The ground-state spin of Fe₇ as a three-bladed propeller of triangles

Site 1 is Fe³⁺ (s = 5/2); sites 2…7 are Fe²⁺ (s = 2). H = Σ J Sᵢ·Sⱼ over 9 bonds (model values, cm⁻¹):
J = 20 on 1–2, 1–3, 1–4, 1–5, 1–6, 1–7
J = 6 on 2–3, 4–5, 6–7
Without diagonalizing, which total spin from 1/2 to 29/2 has the least energy E(S)? M is the total Sᶻ.

Bounds are rounded outwards (lower ones down, upper ones up) unless marked “about”. Differences and the percentage come from the printed bounds.

Lieb–Mattis fails on the loop 1–2–3–1, with its 3 antiferromagnetic bonds. A best collinear state turns 2…7 down and frustrates 2–3, 4–5, 6–7, for an energy −672 + 2×72 = −528 and |M| = 19/2.

S(A) sums the spins on the sites A, and a ⊗ b → c gives the sizes of two spins and of their sum. In a coupled state Sᵢ acts as gᵢS(A) (projection theorem), with g = 1 at first. Joining A to B adds the energy K times the product S(A)·S(B), where K = Σ J gᵢgⱼ over the bonds between them:
  Align S(2…7) to 12: g = 1/6, inner bonds 3×6×4 = 72.
  S₁ with S(2…7), 5/2 ⊗ 12 → 19/2: product (99.75 − 8.75 − 156)/2 = −32.5, K = 6×20×(1/6) = 20, energy −650.
So min E ≤ 72 − 650 = −578, with S = 19/2. DMRG finds nothing lower, which leaves E(19/2) ≤ −578. Any sector with a lower bound above that is out.

Split H − (4206/19)M into solvable pieces and their symmetry images, whose minima add up to a lower bound. M′ is a piece's own M:
  6 S₂·S₃ − 24M′ is least at 2 ⊗ 2 → 3: 6×0 − 24×3 = −72; likewise S₄·S₅ and S₆·S₇
  (48/19) S₁·S(2…6) − 24M′ is least at 5/2 ⊗ 10 → 17/2: (48/19)×(−19) − 24×(17/2) = −252 [6 images]
  (140/19) S₁·S(2…7) − (1470/19)M′ is least at 5/2 ⊗ 12 → 19/2: (140/19)×(−65/2) − (1470/19)×(19/2) = −18515/19
Bonds in several pieces get their full J: 140/19 + 5×48/19 = 20 on 1–2 (and bonds equivalent by symmetry). The pieces' fields total 1470/19 + 6×24 = 4206/19 on every site. The sum is −3×72 − 6×252 − 18515/19 = −51347/19, so at M = S, E(S) ≥ −51347/19 + (4206/19)S. That reaches −578 at S ≈ 9.60, and excludes S ≥ 21/2.

A moment bound minimizes ⟨H⟩ requiring only ⟨O†O⟩ ≥ 0 for spin polynomials O of a given degree (at degree 3, scalars and vectors on connected sites), and that S² acts as S(S+1) in the moments used. Optimality adds two facts about a sector's lowest state: ⟨[H, Sᵢ·Sⱼ×Sₖ]⟩ = 0, and ⟨[O, [H, O]]⟩ ≥ 0 for O = Σ c Sᵢ·Sⱼ. Certified bounds on E(S) (costs are for S = 19/2), with a dash where one wasn't run:
S | multiplets | degree 1 (3 moments, <0.1 s) ≥ | degree 2 (20, <0.1 s) ≥ | + optimality (20, 0.1 s) ≥ | + degree 3 (52, 0.3 s) ≥ | trial ≤
1/2 | 555 | −319.62 | – | – | – | –
3/2 | 1020 | −373.61 | – | – | – | –
5/2 | 1325 | −423.01 | – | – | – | –
7/2 | 1440 | −469.81 | – | – | – | –
9/2 | 1380 | −514.39 | – | – | – | –
11/2 | 1190 | −556.86 | −470.23 | – | – | –
13/2 | 930 | −597.27 | −500.17 | – | – | –
15/2 | 660 | −635.63 | −528.11 | – | – | –
17/2 | 425 | −671.97 | −554.05 | −554.05 | −554.01 | −551.99
19/2 | 246 | −706.29 | −578.01 | −578.01 | −578.01 | −578.00
21/2 | 126 | −738.59 | −368.01 | −368.01 | −368.01 | −367.99
The spins not listed are already excluded.

Degree 1 removes S = 1/2 to 11/2; degree 2 removes S = 13/2, 15/2 and 17/2. E(19/2) is enclosed to 0.01 cm⁻¹ (0.0017% of 578). So the ground state has S = 19/2, as the collinear state suggests. The lowest level of another spin lies between −554.01 + 578 = 23.99 and −551.99 + 578.01 = 26.02 cm⁻¹ higher. In H − hM, no higher spin crosses before h = −368.01 + 578 = 209.99 cm⁻¹, about 225 T at g = 2 (0.9337 cm⁻¹ per tesla).

Uncertified mean ⟨Sᶻᵢ⟩ at M = S = 19/2 in the last relaxation (trial state in brackets): −2.26 (−2.26) on {1}, 1.96 (1.96) on {2…7}.